Ground-state bootstrap of a ring of double wells with one diagonal

On the whole of ℝ⁴, with ħ = 1, H = ½(p_x² + p_y² + p_z² + p_w²) + V and
  V = −2(x² + y² + z² + w²) + (x⁴ + y⁴ + z⁴ + w⁴) + 0.25[(x − w)² + (x − y)² + (x − z)² + (y − z)²] + 0.5z²w².
Bound the ground energy E₀ on both sides.

Bounds, including derived ones, are rounded outwards (lower ones down, upper ones up). Widths and growth factors come from the printed numbers.

Expanded, V = x⁴ + y⁴ + z⁴ + 0.5z²w² + w⁴ − 1.25x² − 0.5xy − 0.5xz − 0.5xw − 1.5y² − 0.5yz − 1.5z² − 1.75w². The ground state is invariant under (x, y, z, w) → (−x, −y, −z, −w). The partial derivatives of V are
  V_x = 4x³ − 2.5x − 0.5y − 0.5z − 0.5w
  V_y = 4y³ − 0.5x − 3y − 0.5z
  V_z = 4z³ + zw² − 0.5x − 0.5y − 3z
  V_w = z²w + 4w³ − 0.5x − 3.5w
Stationarity, ⟨[H, O]⟩ = 0, gives
  O = xp_x: ⟨p_x²⟩ = 4⟨x⁴⟩ − 2.5⟨x²⟩ − 0.5⟨xy⟩ − 0.5⟨xz⟩ − 0.5⟨xw⟩
  O = yp_y: ⟨p_y²⟩ = 4⟨y⁴⟩ − 0.5⟨xy⟩ − 3⟨y²⟩ − 0.5⟨yz⟩
  O = zp_z: ⟨p_z²⟩ = 4⟨z⁴⟩ + ⟨z²w²⟩ − 0.5⟨xz⟩ − 0.5⟨yz⟩ − 3⟨z²⟩
  O = wp_w: ⟨p_w²⟩ = ⟨z²w²⟩ + 4⟨w⁴⟩ − 0.5⟨xw⟩ − 3.5⟨w²⟩
  O = xp_y − yp_x: −4⟨x³y⟩ + 4⟨xy³⟩ − 0.5⟨x²⟩ − 0.5⟨xy⟩ − 0.5⟨xz⟩ + 0.5⟨y²⟩ + 0.5⟨yz⟩ + 0.5⟨yw⟩ = 0
  O = xp_z − zp_x: −4⟨x³z⟩ + 4⟨xz³⟩ + ⟨xzw²⟩ − 0.5⟨x²⟩ − 0.5⟨xy⟩ − 0.5⟨xz⟩ + 0.5⟨yz⟩ + 0.5⟨z²⟩ + 0.5⟨zw⟩ = 0
So E₀ = ⟨ε⟩, with ε = 3x⁴ + 3y⁴ + 3z⁴ + 1.5z²w² + 3w⁴ − 2.5x² − xy − xz − xw − 3y² − yz − 3z² − 3.5w².

Every state has ⟨O†O⟩ ≥ 0, and the ground state also has ⟨O†[H, O]⟩ ≥ 0, as O cannot lower its energy. For O = ∂_x + W, with a polynomial W, these are ⟨P⟩ ≥ 0 and ⟨N⟩ ≥ 0, where
  P = xV_x + W² − W_x, N = ½V_xx − 2WV_x + 0.5|∇W|², and likewise in the other variables.

From below:
  O = ∂_x + x − 0.3y − 0.3z − 0.3w: P₁ = 4x⁴ − 1.5x² − 1.1xy − 1.1xz − 1.1xw + 0.09y² + 0.18yz + 0.18yw + 0.09z² + 0.18zw + 0.09w² − 1
  O = ∂_y − 0.3x + 0.9y − 0.3z − 0.1w: P₂ = 4y⁴ + 0.09x² − 1.04xy + 0.18xz + 0.06xw − 2.19y² − 1.04yz − 0.18yw + 0.09z² + 0.06zw + 0.01w² − 0.9
  O = ∂_z − 0.3x − 0.3y + z − 0.1w: P₃ = 4z⁴ + z²w² + 0.09x² + 0.18xy − 1.1xz + 0.06xw + 0.09y² − 1.1yz + 0.06yw − 2z² − 0.2zw + 0.01w² − 1
  O = ∂_w − 0.3x − 0.1y − 0.1z + 0.8w: P₄ = z²w² + 4w⁴ + 0.09x² + 0.06xy + 0.06xz − 0.98xw + 0.01y² + 0.02yz − 0.16yw + 0.01z² − 0.16zw − 2.86w² − 0.8
  ε − 0.5P₁ − 0.5P₂ − 0.5P₃ − 0.5P₄ = x⁴ + y⁴ + z⁴ + 0.5z²w² + w⁴ − 1.885x² − 0.05xy − 0.02xz − 0.02xw − 2y² − 0.03yz + 0.05yw − 2.095z² + 0.06zw − 2.125w² + 1.85
This is −2.1 plus a sum of squares, whose exact Gram matrix has size 11.
Hence E₀ ≥ −2.1.

From above:
  O = ∂_x + 2.5x − 0.1y − 0.1w: N₅ = −20x⁴ + 0.8x³y + 0.8x³w + 18.5x² + 2xy + 2.5xz + 2xw − 0.1y² − 0.1yz − 0.2yw − 0.1zw − 0.1w² + 1.885
  O = ∂_y − 0.1x + 2.7y − 0.1z: N₆ = 0.8xy³ − 21.6y⁴ + 0.8y³z − 0.1x² + 2.1xy − 0.2xz + 22.2y² + 2.1yz − 0.1z² + 2.155
  O = ∂_z − 0.1y + 2.6z: N₇ = 0.8yz³ + 0.2yzw² − 20.8z⁴ − 5.2z²w² − 0.1xy + 2.6xz − 0.1y² + 2yz + 21.6z² + 0.5w² + 1.885
  O = ∂_w − 0.1x + 2.6w: N₈ = 0.2xz²w + 0.8xw³ − 5.2z²w² − 20.8w⁴ − 0.1x² + 1.9xw + 0.5z² + 24.2w² + 1.635
  −ε − 0.17N₅ − 0.15N₆ − 0.16N₇ − 0.15N₈ = 0.4x⁴ − 0.136x³y − 0.136x³w − 0.12xy³ − 0.03xz²w − 0.12xw³ + 0.24y⁴ − 0.12y³z − 0.128yz³ − 0.032yzw² + 0.328z⁴ + 0.112z²w² + 0.12w⁴ − 0.615x² + 0.361xy + 0.189xz + 0.375xw − 0.297y² + 0.382yz + 0.034yw − 0.516z² + 0.017zw − 0.193w² − 1.19055
This is −2.1 plus a sum of squares, whose exact Gram matrix has size 11.
Hence E₀ ≤ 2.1.

Give weight 1 to x, y, z and w and weight 2 to each momentum. Both conditions, for all O up to a total weight, and stationarity, for products of two such O, form a semidefinite program in the moments. Its least and greatest ⟨H⟩ bound E₀, and its duals are checked exactly. The width between the bounds is relative to the zero-point energy, E₀ − min V ≈ 4.09.

constraints | free moments | lower | upper | width | seconds
⟨V⟩ with position moments only | 45 | −3.5932 | none | — | 0.07
weight 2, without ⟨O†[H, O]⟩ ≥ 0 | 39 | −1.85 | none | — | 0.1
weight 2 (19 operators) | 39 | −1.85 | 1.89 | 0.91 | 0.2
weight 3 (55 operators) | 143 | 0.420 | 1.10 | 0.17 | 4

Trial states give E₀ ≤ 0.61 (Hartree product) and E₀ ≤ 0.498 (20 oscillator states a variable).

With constraints left out at weight 3, each bound's distance from the opposite end of the best interval, [0.420, 0.498], grows by the factor in brackets:

restriction | lower | upper
no O above weight 2 mixes variables | 0.24 (×3.3) | 1.11 (×1.0)
no O above weight 2 mixes three variables | 0.418 (×1.0) | 1.10 (×1.0)
⟨O†O⟩ only to weight 2 | −1.85 (×30) | 1.88 (×2.1)
no O of weight 3 acts on x | −0.14 (×8.2) | 1.23 (×1.2)
no O of weight 3 acts on y | −0.19 (×8.8) | 1.17 (×1.1)

The same constraints bound other means. The further columns are uncertified.

mean of | certified at weight 3 | a loose optimum at weight 2, without ⟨O†[H, O]⟩ ≥ 0 | Hartree product state
x² | [0.37, 0.66] | 0.9581 | 0.42
y² | [0.39, 0.70] | 1.00 | 0.46
z² | [0.36, 0.63] | 0.84 | 0.42
w² | [0.38, 0.65] | 0.85 | 0.47
xy | [−0.06, 0.41] | 0.58 | 0 within 10⁻⁴
zw | [−0.16, 0.27] | 0.30 | 0 within 10⁻⁴
yw | [−0.21, 0.33] | 0.34 | 0 within 10⁻⁴
x⁴ | [0.42, 0.82] | 0.9179 | 0.43
p_x² | [0.67, 1.12] | 0.51 | 0.67

The loose optimum has ⟨x⁴⟩/⟨x²⟩² = 1.00, as if |x| took a single value, while the true ratio is in [0.9, 6.0]. The variance of y is at least 0.39, so the dipole sum rule makes its polarizability at least 4 × 0.39² ≥ 0.608. The harmonic approximation min V + ½Σω, with min V ≈ −3.593 and ω ≈ 2.38, 2.83, 3.05, 3.14, gives 2.107, which is provably too high.